A bulk donor with spin–orbit coupling along one axis, in a Zeeman field

In effective atomic units, H = ½p² + σ_yp_z − σ_z − 1/r, with Pauli matrices σ. Enclose E, the lowest level with L_z = m = 1 and odd parity under z → −z combined with σ_z, in the 3D continuum.

Bounds, including intermediate ones, are rounded outwards (lower ones down, upper ones up). Gaps and percentages come from the printed numbers.

Without the attraction, H₀ has the lowest band ½p² − √(p_z² + 1²). At its minimum the spin lies along the field, and the energy is E₀ = −1.

Absorbing the coupling into a matrix gauge field costs at most 1/2, so the diamagnetic inequality at m = 1 gives E ≥ −0.125 − 0.5 − 1 = −1.625. Giving 0.19p² to the attraction puts its lowest level in this sector, n = 2, at −0.125/0.38. Then the band of H₀ − 0.19p² starts at −1²/1.24 − 0.62·1²/2 ≥ −1.1165. Together, E ≥ −1.4455. From above, the trial function r e^(−λr) with nℓ, spin = 2p, ↓ has ⟨H⟩ = 0.5λ² − 0.5λ + 1, and λ = 0.5 gives E ≤ 0.875.

To prove E ≥ ε, show that H − ε has no negative eigenvalue. For a share t of the kinetic energy, write H − ε = [t(p² + λ²)/2 − 1/r] + W. The bracket is diagonal in the Sturmians, which are Coulomb functions with the common exponent λ and ⟨1/r⟩ = 1. Its entries are tλn − 1, with n = radial nodes + ℓ + 1, so only the first few are negative. If W ≥ 0, then W ≥ WP(PWP)⁻¹PW for any projector P (Aronszajn), and with P on a few Sturmians that leaves a finite matrix. For one function φ, with w = ⟨s, Wφ⟩ on each Sturmian s, the determinant changes sign, so that one negative eigenvalue is lifted, if ⟨φ, Wφ⟩ + Σw²/(tλn − 1) < 0. Sturmians left out of a table have w = 0.

Take t = 0.32, λ = 1.1 and ε = −1.27. Then the band of H₀ − 0.16p² starts at −1²/1.36 − 0.68·1²/2 = −457/425. That is at least ε + tλ²/2 = −1.0764, so W ≥ 0. For the single Sturmian φ with nℓ, spin = 2p, ↓,
  Wφ = [1.496/r + 0.665 + σ_yp_z − σ_z]φ.
The table has each operator's element between s and φ at λ = 1. By scaling, w is their sum with the weights 0.665/1.1 ≈ 0.60455, 1 and −1/1.1 ≈ −0.90909, plus 1.496 for s = φ.
s (nℓ, spin) | overlap | σ_yp_z | σ_z | w | tλn − 1 | w²/(tλn − 1)
2p, ↓ | 2 | 0 | −2 | 4.523 | −0.296 | −69.11
3p, ↓ | −1 | 0 | 1 | −1.514 | 0.056 | 40.93
3d, ↑ | 0 | 1 | 0 | 1.000 | 0.056 | 17.86
The last column and ⟨φ, Wφ⟩ = 4.523 add up to −5.8 < 0. That lifts the bracket's only negative entry, so E ≥ −1.27.

Now P takes all Sturmians with n ≤ N. The upper bound is Rayleigh–Ritz's in the same shells, with its own λ, and both are checked in interval arithmetic.
N | functions | λ | t | lower | upper | gap/binding | seconds, given λ
2 | 1 | 1.1 | 0.32 | −1.27 | 0.9 | 19 | 0.009
3 | 3 | 1.1 | 0.28 | −1.23 | −1.069 | 1.4 | 0.01
4 | 6 | 0.9 | 0.26 | −1.156 | −1.094 | 0.55 | 0.009
6 | 15 | 0.8 | 0.245 | −1.1187 | −1.1098 | 0.079 | 0.01
8 | 28 | 0.8 | 0.238 | −1.11364 | −1.11267 | 0.0086 | 0.01
11 | 55 | 0.8 | 0.237 | −1.113168 | −1.113119 | 4.3e-4 | 0.02
15 | 105 | 0.8 | 0.237 | −1.11313680 | −1.11313643 | 3.3e-6 | 0.03
21 | 210 | 0.8 | 0.23 | −1.11313658108 | −1.11313658086 | 1.9e-9 | 0.05
The binding energy obeys 0.11313658086 ≤ E₀ − E ≤ 0.11313658108, and relative gaps use its lower end. The earlier lower bounds fall short of the best upper one by 452% (diamagnetic inequality), 294% (shared kinetic energy) and 139% (one-function projection).

Perturbation theory from −1/8 adds 1 at first order, and −0.5 (ℓ = 2) at second order. Its total, 0.38, is above the best upper bound by 1320% of the binding energy.

Keeping only the lowest angular momenta, at N = 11 and the same λ, with t searched afresh:
max ℓ | its weight in ψ at N = 21 (uncertified) | lower | upper
1 | 0.0150 | −1.30 | 0.9
2 | 0.7367 | −1.25 | −1.069
3 | 0.0345 | −1.153 | −1.094
4 | 0.1764 | −1.145 | −1.1048
5 | 0.0082 | −1.1185 | −1.1098

The best Ritz function's moments (uncertified), with the first trial's in brackets, are ⟨1/r⟩ ≈ 0.203 (0.250), ⟨r⟩ ≈ 5.79 (5.00), ⟨σ_yp_z⟩ ≈ −0.260 (0) and ⟨σ_z⟩ ≈ 0.882 (−1.00).

Varying the Zeeman field:
Zeeman field | E₀ | binding at least | at most
0 | −0.5 | 0.12499 | 0.12501
0.5 | −0.625 | 0.12674 | 0.12675
1 | −1 | 0.11313 | 0.11314
2 | −2 | 0.07276 | 0.07277
4 | −4 | 0.06258 | 0.06259
So the binding energy isn't monotonic in it.

The sector's lowest level of H + gσ_z is concave in g, and its slope is the mean ⟨σ_z⟩. So the chords between lower bounds at ±g and E ≤ −1.11313658086 enclose that mean.
g | lower at g | lower at −g | mean ≥ | ≤
0.3 | −0.87287850710 | −1.39008511662 | 0.80 | 0.93
0.03 | −1.08686015407 | −1.13976053476 | 0.875 | 0.888
0.003 | −1.11049268476 | −1.11578395032 | 0.8812 | 0.8825